Stability against breakup of charges (+3, +3, −2, −2, −2) of masses (5, 5, 1.5, 1, 1)

Five point charges move in continuous three-dimensional space, with H = Σ pᵢ²/2mᵢ + Σᵢ<ⱼ qᵢqⱼ/rᵢⱼ and ħ = 1. Particles 1 to 5 have charges +3, +3, −2, −2, −2 and masses 5, 5, 1.5, 1, 1. E is the bottom of the spectrum, at zero total momentum, with identical particles symmetric in space. Labels such as 13 name groups of particles. Is there a bound state, and by how much?

All bounds are rounded outwards (lower ones down, upper ones up). Percentages come from the printed numbers and, except the first trial function's, are rounded down.

By the HVZ theorem the continuum starts at the lowest breakup into two fragments. A trial energy proves binding only against lower bounds on those. A fragment with no attraction counts as 0, and a pair with attraction −g/r and ν = 1/mᵢ + 1/mⱼ has −g²/(2ν). Triples are bounded below by a verified local energy (Barta) or by their pairs, and quadruples by a splitting into triples. Upper bounds come from Gaussians or from their own breakups. Rounded outwards:
13, 23: g = 6, ν = 13/15, energy [−20.770, −20.769]
14, 15, 24, 25: g = 6, ν = 1.2, energy −15
123: [−20.806, −20.769], not shown to be below its pair 13
124, 125: [−15.021, −15.000], not shown to be below its pair 14
134, 135, 234, 235: [−23.893, −23.791], at least 14% below its pair 13
145, 245: [−19.455, −19.402], at least 29% below its pair 14
1234, 1235: [−39.456, −35.769]
1245: [−33.481, −30.000]
1345, 2345: [−25.613, −23.791]

The breakups, up to symmetry, are:
fragments | their charges | energy
145 + 23 | −1, +1 | [−40.225, −40.171]
134 + 25 | −1, +1 | [−38.893, −38.791]
1234 + 5 | +2, −2 | [−39.456, −35.769]
1245 + 3 | +2, −2 | [−33.481, −30.000]
1345 + 2 | −3, +3 | [−25.613, −23.791]
123 + 45 | +4, −4 | [−20.806, −20.769]
124 + 35 | +4, −4 | [−15.021, −15.000]
345 + 12 | −6, +6 | 0
The lowest is 145 + 23. If the lowest breakup has oppositely charged fragments, their 1/r tail binds them. Here every breakup is of that type. So the system is bound whatever a trial function gives.

A first trial function is exp(−Σ aᵢⱼrᵢⱼ²), with a₁₃ = a₂₃ = 4.7, a₁₄ = a₁₅ = a₂₄ = a₂₅ = 2.4 and the rest zero. Its kinetic energy is (3/2)Σaν ≈ (3/2)(2 × 4.7 × 13/15 + 4 × 2.4 × 1.2) ≈ 29.5. Each ⟨1/r⟩ is √(8/(πΩ)), where Ω is the pair's resistance in a network of conductances aᵢⱼ: Ω₁₂ = 0.2105, Ω₁₃ = Ω₂₃ = 0.1590, Ω₁₄ = Ω₁₅ = Ω₂₄ = Ω₂₅ = 0.2610, Ω₃₄ = Ω₃₅ = 0.3147, Ω₄₅ = 0.4167. The potential energy is 9 × 3.478 − 12 × 4.002 − 24 × 3.124 + 8 × 2.845 + 4 × 2.472 ≈ −59.1. The total, about −29.6, is 26% short of −40.225.

Sums of such Gaussians, symmetrized and with every aᵢⱼ locally optimized as a random search adds terms, under a growing cap on their widths, give in ball arithmetic the upper bounds U. Margins are relative, and rounded down.
Gaussians | U | margin below −40.225 | below −40.171 (no proof) | seconds
1 | −36.1 | −10.3% | −10.2% | 0.04
4 | −42.2 | 4.90% | 5.05% | 0.2
12 | −44.0 | 9.38% | 9.53% | 0.9
35 | −44.724 | 11.1% | 11.3% | 2.7
100 | −44.840 | 11.4% | 11.6% | 7.7
300 | −44.858 | 11.5% | 11.6% | 35

U first passes −40.225 with four Gaussians. The system is bound, by at least 4.63. A separate splitting of H into triples gives E ≥ −61.39, so the binding energy is at most 21.3.

In the last trial state (⟨1/r⟩ is rounded so as to raise the energy, and ⟨r⟩ is uncertified):
pairs | qᵢqⱼ | ⟨1/r⟩ | ⟨r⟩ | ⟨r⟩ of the pair alone
12 | +9 | 2.8034 | 0.421 | –
13, 23 | −6 | 4.8361 | 0.329 | 0.217
14, 15, 24, 25 | −6 | 3.6857 | 0.408 | 0.300
34, 35 | +4 | 2.7216 | 0.485 | –
45 | +4 | 2.4432 | 0.536 | –